Thermal correlation of the spin-½ Ising antiferromagnet in a tilted field on the triangular lattice at T = 8

The infinite triangular lattice has a site at each integer (x,y). Bonds join sites that differ by (1,0), (0,1) or (1,−1). Each site has Pauli matrices X, Y, Z, and H is the sum of ZᵢZⱼ over bonds and −2 Xᵢ − Zᵢ over sites. Bound ⟨Z₁Z₂⟩, where spin 1 is on the site at (0,0) and spin 2 is on the site at (1,0), in any equilibrium state at temperature T = 8 that has all of H's symmetries.

Bounds are rounded outwards (lower ones down, upper ones up), unless marked "about". Gaps come from the printed numbers.

In equilibrium no local operator a can lower the free energy, which gives the energy–entropy balance ⟨a†[H,a]⟩/T ≥ ⟨a†a⟩ ln(⟨a†a⟩/⟨aa†⟩). The right side is convex, and so at least its tangent (1 + t)⟨a†a⟩ − c⟨aa†⟩ whenever c ≥ eᵗ.

Number the nearby sites 3 = (−1,0), 4 = (0,1), 5 = (0,−1), 6 = (1,−1), 7 = (−1,1), 8 = (2,0), 9 = (1,1), 10 = (2,−1). Then [H, X₁] = 2iY₁Z₂ + 2iY₁Z₃ + 2iY₁Z₄ + 2iY₁Z₅ + 2iY₁Z₆ + 2iY₁Z₇ − 2iY₁ and [H, Z₁] = 4iY₁, and so on. Symmetry, with complex conjugation, reduces the averages needed below to m₁ = ⟨Z₁Z₂⟩, m₂ = ⟨Z₁⟩ and m₃ = ⟨X₁⟩. Each inequality is scaled to whole numbers.

For a lower bound:
The positive operator (1 + Z₂Z₄)(1 + Z₁Z₄) gives 1 + 3m₁ ≥ 0.
So m₁ ≥ −1/3.

For an upper bound:
a = X₂ has ⟨a†a⟩ = 1, ⟨aa†⟩ = 1 and ⟨a†[H,a]⟩ = −12m₁ + 2m₂, and with t = 0, c = 1 gives −6m₁ + m₂ ≥ 0.
a = X₂ − iY₂ has ⟨a†a⟩ = 2 + 2m₂, ⟨aa†⟩ = 2 − 2m₂ and ⟨a†[H,a]⟩ = 4 − 24m₁ − 20m₂ + 4m₃, and with t = 1/8, c = 17/15 gives 31 − 180m₁ − 421m₂ + 30m₃ ≥ 0.
Added with weights 394, 1, these make 31 − 2544m₁ − 27m₂ + 30m₃ ≥ 0. As no m exceeds 1 in size, m₁ ≤ 11/318, about 0.035.

Imposing this for every a on k connected sites, at 12 equally spaced t up to ±1.1, with stationarity and positive density matrices on k + 1 sites, is a semidefinite program. Gaps are relative to the size of the last interval's midpoint, −0.109.
k | shapes of k sites | unknown averages | m₁ ≥ | m₁ ≤ | gap | time
1 | 1 | 6 | −0.994 | 0.006 | 917% | 0.09 s
2 | 1 | 40 | −0.334 | −0.040 | 270% | 0.2 s
3 | 3 | 303 | −0.162 | −0.055 | 98% | 11 s

At k = 3, the range is [−0.334, 0.920] without the balance inequalities, [−0.275, −0.053] with only the negative t, [−0.163, −0.049] with only the positive t, and [−0.166, −0.052] with four t up to ±0.9. Leaving out stationarity gives [−0.166, −0.050]. At other temperatures, with the t spaced to suit, it is [−0.034, −0.024] at T = 32, [−0.073, −0.039] at T = 16, [−0.260, −0.068] at T = 4 and [−0.289, −0.075] at T = 2.